CH₃ torsion in 2-chloro-3-methylpyridine: the A–E splitting

The CH₃ group of 2-chloro-3-methylpyridine (SMILES Cc1cccnc1Cl) turns about its C–C bond. In cm⁻¹, on 2π-periodic functions,

H = −5.35 d²/dφ² + V, V = 517(1 − cos 3φ)/2 + 7(1 − cos 6φ)/2.

V was fitted to MP2/def2-TZVP energies along a relaxed scan, and F = 5.35 comes from the reduced moment of inertia; the rounded numbers define H.

H mixes the waves exp(imφ) only within a class of m modulo 3. Let E_A and E_E be the lowest levels for m ≡ 0 and m ≡ 1, and bound δ = E_E − E_A. All claims are about this model, not about experiment.

Bounds, including derived ones, are rounded outwards (lower ones down, upper ones up). Widths, ratios and the difference of two Ritz values come from the printed numbers.

With c = cos 3φ, V = 265.5 − 258.5c − 7c² ≥ 0. The positive function exp(bc) has local energy Hψ/ψ = V + 48.15(bc − b²(1 − c²)). At b = 1.55 that is 149.8196 − 183.8675c + 108.6804c², least at c = 0.846, so by Barta's inequality both levels are at least 72.05.

In plane waves the diagonal is 5.35m² + 262, and m is coupled to m ± 3 by −129.25 and to m ± 6 by −1.75. For E_E keep the 5 waves m = −5, −2, 1, 4, 7, whose diagonal entries are 395.75, 283.4, 267.35, 347.6, 524.15. The lowest eigenvector of this block is about (0.242, 0.581, 0.668, 0.381, 0.114), and gives E_E ≤ 80.08.

Since V ≥ 0 and E_E ≤ 80.1, on the omitted waves H − E_E is at least the diagonal matrix 5.35m² − 80.1, which is 262.3 at m = −8, 454.9 at m = 10, 567.25 at m = −11 and 824.05 at m = 13, and larger beyond. Eliminating them (a Schur complement) therefore takes at most Σₘ H_am H_mb/(5.35m² − 80.1) from the block, as a matrix in a and b. The corners lose 129.25²/262.3 + 1.75²/567.25 = 63.694 at m = −5 and 129.25²/454.9 + 1.75²/824.05 = 36.727 at m = 7; the off-diagonal entries beside them lose 0.862 and 0.497, and the diagonal loses 0.0117 at m = −2 and 0.00673 at m = 4. With 74.59 subtracted from its diagonal, the lowered block has the positive pivots 257.5, 143.0, 74.36, 42.75, 0.12. So E_E ≥ 74.59.

Keeping more waves of least |m| in each class gives:

waves | E_A | E_E | δ | width/final δ | time
1 | ≤ 262.0 | ≤ 267.4 | no bound | – | 1 ms
3 | [−5, 101] | [−317, 105] | [−418, 110] | 220000 | 6 ms
5 | [75.96, 79.30] | [74.59, 80.08] | [−4.8, 4.2] | 3700 | 10 ms
7 | [77.399, 77.489] | [77.37, 77.55] | [−0.12, 0.16] | 120 | 30 ms
9 | [77.4234, 77.4247] | [77.4254, 77.4284] | [0.0007, 0.0050] | 1.8 | 40 ms
11 | [77.4236386, 77.4236482] | [77.426060, 77.426087] | [0.002411, 0.002449] | 0.016 | 70 ms
13 | [77.423639871, 77.423639916] | [77.42606429, 77.42606444] | [0.00242437, 0.00242457] | 8.2×10⁻⁵ | 100 ms

With 1 wave the omitted floor, 48.15 at |m| = 3, is not above the rounded upper bound 262, so E_A has no Schur bound. Barta's bound misses E_A by 5.4, or 2200 times δ, and the Schur bound overtakes it with 5 waves. The two levels' brackets separate with 9 waves. The difference of two Ritz values is no bound: with 7 waves it is 0.061. For 2-chloro-3-methylpyridine the splitting is 72.680 to 72.687 MHz, 0.000453 of the free rotor's value 5.35 cm⁻¹.

Changing one thing at a time:

change | waves | E_A | δ | lower end/0.00242437
CD₃ (F = 2.71) | 19 | [55.853, 55.854] | [9.897×10⁻⁶, 9.898×10⁻⁶] | 0.00408
CT₃ (F = 1.83) | 21 | [46.164, 46.165] | [1.611×10⁻⁷, 1.612×10⁻⁷] | 6.65×10⁻⁵
cos 6φ term dropped | 13 | [75.746, 75.747] | [0.00258231, 0.00258240] | 1.07
coefficient 517 lowered to 440 | 13 | [71.400, 71.401] | [0.005881, 0.005882] | 2.43
coefficient 517 raised to 590 | 15 | [82.737, 82.738] | [0.001101, 0.001102] | 0.454

Without the term in cos 6φ H is Mathieu's operator with q = 517/48.15 ≈ 10.7373. The deep-well formula 288.9·√(2/π)·q^(3/4)·exp(−4√q) gives 0.002777, which is 1.08 times the certified 0.00258231.

Gaps and ratios use the printed bounds unless stated. Intermediate decimals and uncertified values are each rounded from full precision. The final splitting is the row with 13 waves.